Weighted Anderson clusters for the spin-1 Heisenberg comb

Each cell n ∈ ℤ has spins aₙ and bₙ of length 1 (ħ = 1), and

H = Σₙ [aₙ·aₙ₊₁ + 1.5 aₙ·bₙ].

Bound the ground-state energy per cell, e, by sharing each coupling among its copies in a finite cluster, equally and then optimally.

Gaps and percentage ranges come from the printed, rounded bounds, and the ranges are rounded outwards (lower ends down, upper ends up).

If the translates of K add up to H, then e is at least K's lowest level. All bounds are verified and rounded outwards. On the consecutive sites a₁, b₁, a₂, equal shares give

K = a₁·a₂ + (3/2) a₁·b₁.

For total spin 1, with a₁ + b₁ of length 0, 1 or 2, the matrix is [[−3, −2√3/3, 0], [−2√3/3, −2, −√15/6], [0, −√15/6, 0]]. The sectors of K begin at −2.5 for total spin 0 (1 multiplet), −3.7924 for 1 (3), −√7/2 ≈ −1.323 for 2 (2) and 2.5 for 3 (1). The lowest is a root of 4λ³ + 20λ² + 17λ − 5. So e ≥ −3.793.

On the consecutive sites a₁, b₁, a₂, b₂, a₃ (written a₁…a₃), equal shares give

K = (1/2) (a₁·a₂ + a₂·a₃) + (3/4) (a₁·b₁ + a₂·b₂).

The lowest sectors of K begin at −3.013 for total spin 0 (6 multiplets), −3.625 for 1 (15), −3.065 for 2 (15) and −1.851 for 3 (10). So e ≥ −3.625.

The lowest multiplet has ⟨a₁·a₂⟩ = −0.85 and ⟨a₂·a₃⟩ = −1.27; ⟨a₁·b₁⟩ = −1.85 and ⟨a₂·b₂⟩ = −1.57. To first order, moving part of a positive coupling to a copy with a higher mean raises the level. Optimizing and rounding gives

K = 0.5 a₁·a₂ + 0.5 a₂·a₃ + 0.25 a₁·b₁ + 1.25 a₂·b₂.

The lowest sectors of K begin at −3.013 for total spin 0, −3.5511 for 1, −3.341 for 2 and −2.920 for 3. So e ≥ −3.552. This cluster's −3.549 in the table below uses the shares before rounding.

Matrix-product states of bond dimension χ give e ≤ −3.215 (χ = 2), −3.417 (χ = 4), −3.443 (χ = 8) and −3.448 (χ = 16 to 48). For 8 of the 13 clusters tried, picked by their results, the table has the lower bound with equal shares, that level's total spin, and the bound with optimized shares. A gap is the distance to −3.448 as a fraction of |e| ≈ 3.448.

cluster | spins | states | equal shares | total spin | gap | optimized | gap | time
a₁b₁a₂ | 3 | 27 | −3.793 | 1 | 10% | −3.793 | 10% | 0.01 s
a₁…b₂ | 4 | 81 | −3.793 | 0 | 10% | −3.793 | 10% | 0.01 s
a₁…a₃ | 5 | 243 | −3.625 | 1 | 5.1% | −3.549 | 2.9% | 0.03 s
a₁…b₃ | 6 | 729 | −3.624 | 0 | 5.1% | −3.548 | 2.9% | 0.04 s
a₁…a₄ | 7 | 2187 | −3.570 | 1 | 3.5% | −3.504 | 1.6% | 0.09 s
a₁…b₄ | 8 | 6561 | −3.570 | 0 | 3.5% | −3.503 | 1.6% | 0.3 s
a₁…a₅ | 9 | 19683 | −3.541 | 1 | 2.7% | −3.478 | 0.87% | 1 s
b₁…b₅ | 9 | 19683 | −3.570 | 1 | 3.5% | −3.503 | 1.6% | 1 s

So −3.478 ≤ e ≤ −3.448. The lower bound comes from the row a₁…a₅, whose shares are listed below. Optimized, a₁…a₄ already beats the −3.541 of nine spins with equal shares. The cluster b₁…b₅, which cuts a₁·a₂, a₁·b₁ on the left and a₅·a₆ on the right, leaves an optimized gap of 0.055, which is 1.8 times the 0.030 of a₁…a₅, which cuts a₀·a₁ on the left and a₅·a₆, a₅·b₅ on the right. On a₁…a₄ optimizing gains 0.066. With the rest kept equal, reweighting aₙ·aₙ₊₁ alone recovers 49% of the unrounded gain; aₙ·bₙ alone, 58% (separate gains need not add up).

On a₁…a₅, the rounded shares below, listed from left to right, prove e ≥ −3.478. At the optimum, some state of the lowest level gives all copies of a term one mean. The means are uncertified.

term | copies' means at equal shares | new shares | common mean at the optimum | trial state
aₙ·aₙ₊₁ | −0.86, −0.85, −0.85, −1.28 | 0.16, 0.37, 0.35, 0.12 | −0.908 | −0.835
aₙ·bₙ | −1.85, −1.73, −1.73, −1.57 | 0.05, 0.44, 0.63, 0.38 | −1.713 | −1.742

The classical energy is −2.5, so fluctuations deepen it by 37.9 to 39.2%. Linear spin-wave theory gives −3.2985, above [−3.478, −3.448].

With coupling J on aₙ·bₙ, the cluster a₁…a₃ has these rounded best shares. The upper bounds use χ ≤ 16.

J | equal-share bound | shares of aₙ·aₙ₊₁ | aₙ·bₙ | e ≥ | e ≤
0.375 | −1.905 | 0.5, 0.5 | 0, 0.375 | −1.841 | −1.735
0.75 | −2.419 | 0.5, 0.5 | 0, 0.75 | −2.356 | −2.235
2.25 | −4.955 | 0.5, 0.5 | 0.5, 1.75 | −4.884 | −4.809
3 | −6.351 | 0.5, 0.5 | 0.5, 2.5 | −6.280 | −6.232